The order of the levels of a one-electron model of Sn

In the continuum in three dimensions, H = −½∇² + V(r) in atomic units, with V(r) = −(1 + 49/(1 + 3.6(e^(1.4r) − 1)))/r. The parameters are round model values. A level's label starts with its number of radial nodes plus ℓ + 1. In what order do the bound levels come, as 50 spin-½ particles fill them, and how short a proof does each step have?

Bounds are rounded outwards (lower ones down, upper ones up), and each staircase's heights away from the curve that it bounds, sometimes with an extra margin. Gaps between levels come from the printed numbers.

At a fixed energy ε, w = √r times the radial function obeys w″ = Qw in the variable ln r, with Q = (ℓ + ½)² + 2r²(V − ε). By Sturm's theorem its zeros count the sector's levels below ε, and raising Q can only remove zeros. So a staircase above Q can prove that one level is below ε, and a staircase below Q that the next is above. The table lists consecutive levels from a validated integration, leaving out the deepest, with the running number of states. It then gives the gap to the next level, between the middles of their intervals and relative to the lower one's binding energy, a separating ε, and the fewest steps found for the two staircases, with at most 60 each and round radii.

level | E between | states | gap | ε | steps
3p | −23.28 and −23.27 | 18 | 33% | −18 | 22 + 16
3d | −15.53 and −15.52 | 28 | 75% | −10 | 9 + 12
4s | −3.872 and −3.871 | 30 | 33% | – | none found
4p | −2.607 and −2.606 | 36 | 78% | −1.2 | 17 + 16
4d | −0.5623 and −0.5622 | 46 | 44% | – | none found
5s | −0.3159 and −0.3158 | 48 | 52% | – | none found
5p | −0.1511 and −0.1510 | 54 | 41% | −0.11 | 25 + 40
6s | −0.08854 and −0.08853 | 56 | 32% | – | none found
6p | −0.06012 and −0.06011 | 62 | 7.5% | – | none found
5d | −0.05564 and −0.05563 | 72 | – | – | –
In this model the 50 particles leave four places free in 5p.

Two of these pairs of staircases are written out below. On a step of height ±k², let a be k times its length in ln r. Then y = w′/w becomes k(y + k tanh a)/(k + y tanh a) for +k², and k(y − k tan a)/(k + y tan a) for −k². A finite first step starts w at y = k, and the last step adds a zero if it's entered with y < −k. A wall is an infinitely high step, which starts w at zero or ends the count. Each row gives the radius where a step ends, its height (proved in interval arithmetic), a, the new y and the zeros so far. The proof itself uses unrounded a and y.

For 3d < −10, Q = 6.25 − 2r + 20r² − 490r/(18e^(1.4r) − 13), and a staircase above Q must give at least one zero:
r | height | a | y | zeros
0.066 | 6.26 | – | 2.502 | 0
0.105 | 1.41 | 0.5513 | 1.506 | 0
0.145 | −0.29 | 0.1738 | 0.9466 | 0
0.19 | −1.46 | 0.3266 | 0.4247 | 0
0.37 | −2.28 | 1.006 | −1.357 | 0
0.47 | −0.85 | 0.2206 | −2.335 | 0
0.61 | 2.27 | 0.3928 | −4.210 | 0
0.95 | 13.95 | 1.655 | 15.49 | 1
∞ | wall | – | – | 1

For 4s > −10, Q = 0.25 − 2r + 20r² − 490r/(18e^(1.4r) − 13), and a staircase below Q must give at most three zeros:
r | height | a | y | zeros
0.0017 | 0.08 | – | 0.2828 | 0
0.0045 | −0.19 | 0.4243 | 0.06645 | 0
0.0078 | −0.5 | 0.3889 | −0.2151 | 0
0.013 | −0.97 | 0.5031 | −0.8605 | 0
0.021 | −1.65 | 0.6160 | −3.366 | 0
0.06 | −4.27 | 2.169 | −0.09925 | 1
0.088 | −5.64 | 0.9096 | −3.330 | 1
0.5 | −8.81 | 5.157 | 0.8659 | 3
0.64 | −6.29 | 0.6191 | −0.7394 | 3
0.82 | −2.93 | 0.4242 | −1.879 | 3
1.15 | 2.87 | 0.5730 | −2.353 | 3
∞ | 17.08 | – | k ≈ 4.133 | 3

For 4p < −1.2, Q = 2.25 − 2r + 2.4r² − 490r/(18e^(1.4r) − 13), and a staircase above Q must give at least three zeros:
r | height | a | y | zeros
0.016 | 2.26 | – | 1.503 | 0
0.0275 | 0.77 | 0.4752 | 1.076 | 0
0.038 | −0.16 | 0.1294 | 0.7585 | 0
0.048 | −0.93 | 0.2253 | 0.4554 | 0
0.06 | −1.6 | 0.2823 | 0.08022 | 0
0.075 | −2.33 | 0.3406 | −0.4524 | 0
0.094 | −3.14 | 0.4001 | −1.347 | 0
0.185 | −4.03 | 1.359 | 5.034 | 1
0.25 | −6.82 | 0.7863 | 0.8247 | 1
0.69 | −7.84 | 2.843 | 1.856 | 2
0.87 | −6.58 | 0.5946 | 0.08149 | 2
1.05 | −5.08 | 0.4238 | −0.9204 | 2
1.25 | −3.26 | 0.3148 | −1.809 | 2
1.5 | −0.83 | 0.1661 | −2.940 | 2
1.9 | 3.31 | 0.4301 | −6.384 | 2
3.2 | 19.44 | 2.298 | 4.923 | 3
∞ | wall | – | – | 3

For 4d > −1.2, Q = 6.25 − 2r + 2.4r² − 490r/(18e^(1.4r) − 13), and a staircase below Q must give at most one zero:
r | height | a | y | zeros
0.058 | 1.78 | – | 1.334 | 0
0.082 | 0.51 | 0.2473 | 1.037 | 0
0.105 | −0.49 | 0.1731 | 0.7268 | 0
0.125 | −1.22 | 0.1926 | 0.4533 | 0
0.145 | −1.84 | 0.2013 | 0.1652 | 0
0.17 | −2.49 | 0.2510 | −0.2332 | 0
0.2 | −3.12 | 0.2871 | −0.7853 | 0
0.25 | −3.87 | 0.4390 | −2.103 | 0
0.65 | −4.78 | 2.089 | 0.6442 | 1
0.78 | −4.08 | 0.3683 | −0.1204 | 1
0.91 | −3.26 | 0.2783 | −0.6487 | 1
1.05 | −2.27 | 0.2156 | −1.081 | 1
1.2 | −1.09 | 0.1394 | −1.436 | 1
1.45 | 0.27 | 0.09833 | −1.899 | 1
1.9 | 2.66 | 0.4408 | −2.363 | 1
∞ | 7.3 | – | k ≈ 2.702 | 1